Stark shift of disilylmethane at 80 kV/cm

Treat disilylmethane (SMILES [SiH3]C[SiH3]) as a rigid rotor with principal axes a, b and c, ignoring nuclear spin. Its calculated dipole (B3LYP/def2-SVPD) is 0.8 D along the b axis. With no angular momentum about the field, a state is a function of the field's direction n = (x, y, z) in the frame (a, b, c). In GHz, with its rounded rotational constants, a coupling of 0.5034 per D·kV/cm and L = −i n×∇ on the unit sphere,

H = 18.7 L_x² + 2.81 L_y² + 2.63 L_z² − 32.2y.

Bound its lowest eigenvalue E, and how well 80 kV/cm orients the dipole. All claims are about this model, not about experiment.

Bounds, including derived ones and any figure marked "at least", are rounded outwards (lower ones down, upper ones up). Gaps and percentages come from the printed bounds.

The field term alone gives E ≥ −32.2. To use the kinetic energy, take Barta's bound E ≥ min Hψ/ψ with ψ = exp(k·n). The linear part of this local energy is (21.33k_y − 32.2)y, when k_x = k_z = 0, and the rest is −18.7(n×k)_x² − 2.81(n×k)_y² − 2.63(n×k)_z². Cancelling the linear part, with k ≈ (0, 1.51, 0), proves E ≥ −42.7, worse than before. The better choice k = (0, 0.8, 0) has

Hψ/ψ ≈ −15.136y − 1.683x² − 11.968z².

Add 11.97(x² + y² + z² − 1), which is zero, and complete the squares:

10.29x² + 11.97(y − 0.6322)² + 0.002z² − 16.755.

Done in exact fractions, this gives E ≥ −16.76.

From above, k = (0, 1.1, 0) has |⟨n⟩| = coth 2|k| − 1/(2|k|) = 0.570314, with |k| = 1.10000, and energy (0.570314/1.10000)(10.665·1.1² − 32.2·1.1). Hence E ≤ −11.67.

For a convergent ladder, keep the spherical harmonics up to J, and within the rest replace the field term by its minimum, −32.2. That lowers H and leaves only shell J + 1 coupled; higher shells lie above 2.63(J + 2)(J + 3) − 32.2. At J = 0 the coupled levels solve E = −32.2²/[3(−10.87 − E)], the rest of shell 1 lies at −26.76 and −10.69, and the bound is the least of all these.

J | lower | Ritz (upper) | gap/|E| | time
0 | −27 | 0 | 222% | 4 ms
1 | −19.5 | −10.7 | 72% | 5 ms
2 | −12.34 | −12.05 | 2.4% | 6 ms
3 | −12.1819 | −12.1722 | 0.080% | 8 ms
4 | −12.17794 | −12.17774 | 0.0016% | 6 ms
5 | −12.177881 | −12.177878 | 2.5×10⁻⁵% | 8 ms
6 | −12.177881 | −12.177880 | 8.2×10⁻⁶% | 10 ms

So the exponentials miss E by 38% from below and 4.2% from above, and the ladder passes them at J = 2 and J = 2. Second-order perturbation theory, −(32.2²/21.33)/3 = −16.20, is too low by at least 4.0. Harmonic libration about the field, with quanta 13.01 and 34.70, gives half their sum less 32.2, or −8.35, too high by at least 3.8.

E is concave in the field, and its slope against the relative field is −32.2⟨cos⟩, for the angle between dipole and field. At 79.2 and 80.8 kV/cm it is at least −11.98265 and −12.37387, against at most −12.17788 midway. So (−11.98265 + 12.17788)/0.01 ≤ 32.2⟨cos⟩ ≤ (−12.17788 + 12.37387)/0.01, and for disilylmethane ⟨cos⟩ lies in [0.6063, 0.6087]. The next eigenvalue of this H, 5.44 above E without a field, lies in [−1.651075, −1.651073] by the last row's matrices, which is 10.5268 to 10.5269 above it.

Gaps and ratios use the printed bounds unless stated. Intermediate decimals and uncertified values are each rounded from full precision, but the libration estimate uses the printed ones. The comparisons with E use the table's best bounds, which are tighter than the worked exponentials'.